Binary alloy on the close-packed bilayer, with V₁, V₁′, V₃ and V₃′

The infinite close-packed bilayer consists of the integer points (x, y, z) with z = 0 or 1 and x − y ≡ z mod 3, with metric R² = x² + xy + y² + 2z². Each site has an occupation n = 0 or 1, and H = Σ V nᵢnⱼ, counting each pair once, with couplings labelled by symmetry class. A solute atom has n = 1, and a host atom n = 0.

class | R² | example | pairs per site
1 | 3 | (0,0,0) to (1,1,0), Δz = 0 | 3
1′ | 3 | (0,0,0) to (1,0,1), Δz = ±1 | 3/2
3 | 9 | (0,0,0) to (3,0,0), Δz = 0 | 3
3′ | 9 | (0,0,0) to (2,1,1), Δz = ±1 | 3

Bound the least energy per site E₀ at each concentration θ from 0 to 1/4, for (V₁, V₁′, V₃, V₃′) = (6, −2, 1, 7).

With spatial averages θ = ⟨n⟩ and P = ⟨nᵢnⱼ⟩, the energy per site is E = 3V₁P₁ + (3/2)V₁′P₁′ + 3V₃P₃ + 3V₃′P₃′. An inequality that holds in every state of a small cluster can be averaged over all the cluster's symmetry images. That makes it a linear constraint on these moments in any configuration, periodic or not. Below, a, b, c, … are the values on a cluster's sites, in order, and brackets give the classes of their pairs. Coexisting domains of two structures attain the chord between their points (θ, E). Kanamori's method proves a chord to be E₀ by writing E minus the chord as a sum of nonnegative terms.

For (6, −2, 1, 7), E = 18P₁ − 3P₁′ + 3P₃ + 21P₃′. A search of periodic cells suggests these structures, with moments (θ, P₁, P₁′, P₃, P₃′):
I: the pure host; (0, 0, 0, 0, 0); E = 0
II: solute atoms only at (−6,0,0), (0,0,0), (−4,2,0), (3,3,0), (−1,5,0), (5,−2,1), (1,0,1), (7,0,1), (3,2,1), (−1,4,1), with periods (1,7,0), (11,−10,0) (58-site cell); (5/29, 0, 5/87, 0, 0); E = −5/29
III: solute atoms only at (0,0,0), (0,2,1), with periods (2,2,0), (−2,4,0) (8-site cell); (1/4, 0, 0, 0, 0); E = 0

On the regular tetrahedron a (2,−1,0), b (0,0,0), c (1,1,0), d (1,0,1) [ab, ac, bc in class 1; ad, bd, cd in 1′], the integer N = a+b+c−d has ⟨N⟩ = 2θ and ⟨N²⟩ = 4θ + 6P₁ − 6P₁′, so N(N−1) ≥ 0 gives L₁ = θ + 3P₁ − 3P₁′ ≥ 0.
Chord I–II is exact, as E + θ = L₁ + 15P₁ + 3P₃ + 21P₃′ ≥ 0.
On the 18-site cluster a (1,−2,0), b (−1,−1,0), c (2,−1,0), d (0,0,0), e (3,0,0), f (−2,1,0), g (1,1,0), k (−1,2,0), l (2,2,0), m (−3,3,0), o (0,3,0), p (−2,4,0), r (0,−1,1), s (1,0,1), t (−1,1,1), u (2,1,1), v (0,2,1), w (−2,3,1), add these lines, whose means follow the arrows:
  −(d + g + k) − 2(s + t + v) − 4(c + f + o) → −21θ
  5(ab + ad + bd + eg + el + gl + km + kp + mp + st + sv + tv) + 4(cd + cg + df + dg + dk + fk + gk + go + ko) + 2(ac + bf + ce + fm + lo + op + rs + rt + su + tw + uv + vw) → 120P₁
  −2(ar + br + dr + eu + gu + kw + lu + mw + pw) − 3(ds + dt + gs + gv + kt + kv) → −36P₁′
  4(af + bc + cl + eo + fp + mo) + 2(rv + sw + tu) + ck + do + fg → 33P₃
  3(at + bs + ct + cv + ev + fs + fv + ls + mv + os + ot + pt) + du + dw + gr + gw + kr + ku → 42P₃′
  2(cf + co + fo) + ru + rw + uw − 3(ae + bm + lp) → 0, in a further class 4, with R² = 12
Over 2¹⁸ states the least sum is −6, so L₂ = 2 − 7θ + 40P₁ − 12P₁′ + 11P₃ + 14P₃′ ≥ 0.
On a cluster of 15 sites, optimized weights (not listed), checked on all 2¹⁵ states, give L₃ = 3 − 12θ + 57P₁ − 13P₁′ + 14P₃ + 16P₃′ ≥ 0.
Chord II–III is not proved: E − ((20/9)θ − 281/477) = (64/477)L₂ + (17/159)L₃ + (3119/477)P₁ + (13/477)P₃ + (8305/477)P₃′ ≥ 0 falls 16/477 short, at moments (10/53, 0, 3/53, 0, 0) for which no structure was found.

The formation energies E − 39θ are −200/29 (II) and −39/4 (III). A linear program at fixed θ also bounds E₀, starting from the range that the one-site moment leaves each term alone (Fréchet's inequalities). The table gives its bound at the θ of II and III as larger clusters are admitted, and the worst gap there, relative to the 39/16 by which III beats a random arrangement with the same θ, which has E = 39/16.

θ | 5/29 | 1/4 | gap
each term alone (Fréchet) | −15/29 | −3/4 | 31%
plus L on ≤ 4 sites | −5/29 | −1/4 | 10%
plus L on ≤ 15 sites | −5/29 | −1/56 | 0.73%
plus L on ≤ 18 sites | −5/29 | −1/56 | 0.73%

The searches whose results were kept took 3 s.